Extinction rate of an epidemic with a latent stage

Each site of an infinite chain is empty (0) or holds a particle (exposed, E, or infectious, I). Strings of adjacent sites change as follows:
I → 0 at rate 1
E → I at rate 1
I0 → IE and 0I → EI at rate 0.25 each
Bound the gap α above the empty state: the supremum of the rates at which the mean particle number decays exponentially from every finite start.

Bounds are rounded outwards (lower ones down, upper ones up). Percentages come from the printed bounds.

Let [w] count the occurrences of a pattern w, with * for any site, and let a prime denote the expected rate of change. Empty sites can be eliminated, as in [E0] = [E] − [EE] − [EI]. Then
[E]′ = −[E] + 0.5[I] − 0.25[EI] − 0.25[IE] − 0.5[II]
[I]′ = [E] − [I]
[EE]′ = −2[EE] + 0.25[E*I] − 0.25[EEI] − 0.25[EII] + 0.25[I*E] − 0.25[IEE] − 0.25[IIE]
[EI]′ = 0.25[I] + [EE] − 2.25[EI] − 0.25[II] + 0.25[I*I] − 0.25[IEI] − 0.25[III]
[IE]′ = 0.25[I] + [EE] − 2.25[IE] − 0.25[II] + 0.25[I*I] − 0.25[IEI] − 0.25[III]
[II]′ = [EI] + [IE] − 2[II]

Lower bounds. These equations need not close. It is enough to find a combination F, at least a multiple of the particle number, with F′ ≤ −γF in every finite configuration; then α ≥ γ.
- F = 10[E] + 7[I] has F′ = −3[E] − 2[I] − 2.5[EI] − 2.5[IE] − 5[II]. On the configurations E, I, EE, EI, IE, II, −F′/F is 0.30, 0.29, 0.30, 0.44, 0.44, 0.64. In general −F′ − 0.28F = 0.2[E] + 0.04[I] + 2.5[EI] + 2.5[IE] + 5[II] ≥ 0, so α ≥ 0.28.
- F = 100[E] + 61[I] − 32[EE] − 26[EI] − 26[IE] − 23[II] = 68[E] + 38[I] + 26[0E] + 23[0I] + 6[E0] + 3[EI] has F′ = −39[E] − 24[I] + 12[EE] + 10.5[EI] + 10.5[IE] + 9[II] − 8[E*I] + 8[EEI] + 8[EII] − 8[I*E] − 13[I*I] + 8[IEE] + 13[IEI] + 8[IIE] + 13[III]. On the configurations E, I, EE, EI, IE, II, −F′/F is 0.39, 0.39, 0.39, 0.39, 0.39, 0.39. In general −F′ − 0.38F = 0.02[E] + 0.56[I] + 0.62[0E] + 0.26[0I] + 0.36[E0] + 1.14[EE] + 8[E0I] + 8[I0E] + 13[I0I] ≥ 0, so α ≥ 0.38.

Upper bounds. Ending the process once its particles span more than 2 sites only speeds the decay. The shapes E, I, EE, EI, IE, II then have the generator G = [[−1,1,0,0,0,0], [0,−1.5,0,0.25,0.25,0], [0,0,−2,1,1,0], [1,0,0,−2.25,0,1], [1,0,0,0,−2.25,1], [0,2,0,0,0,−2.5]]. The vector f = (22, 10, 26, 19, 19, 10) has −Gf = (12, 5.5, 14, 10.75, 10.75, 5) ≤ 0.566f, so α ≤ 0.566. Widths 1, 2, 3, 5, 7 with f optimized give 1.00, 0.549, 0.447, 0.4028, 0.39719 (the last in 1 s).

An F with F′ ≥ −γF likewise gives α ≤ γ. Linear programs over the patterns up to each length, verified in integers, give:
length | α ≥ | α ≤ | seconds
1 | 0.292 | 1.00 | 0.2
2 | 0.3910 | 0.475 | 0.2
3 | 0.3958 | 0.421 | 0.2
4 | 0.39632 | 0.4044 | 0.6
5 | 0.39637 | 0.3991 | 6

So 0.39637 ≤ α ≤ 0.39719, a width of 0.21% of the upper bound. Counts of single sites reach 74% of the upper bound.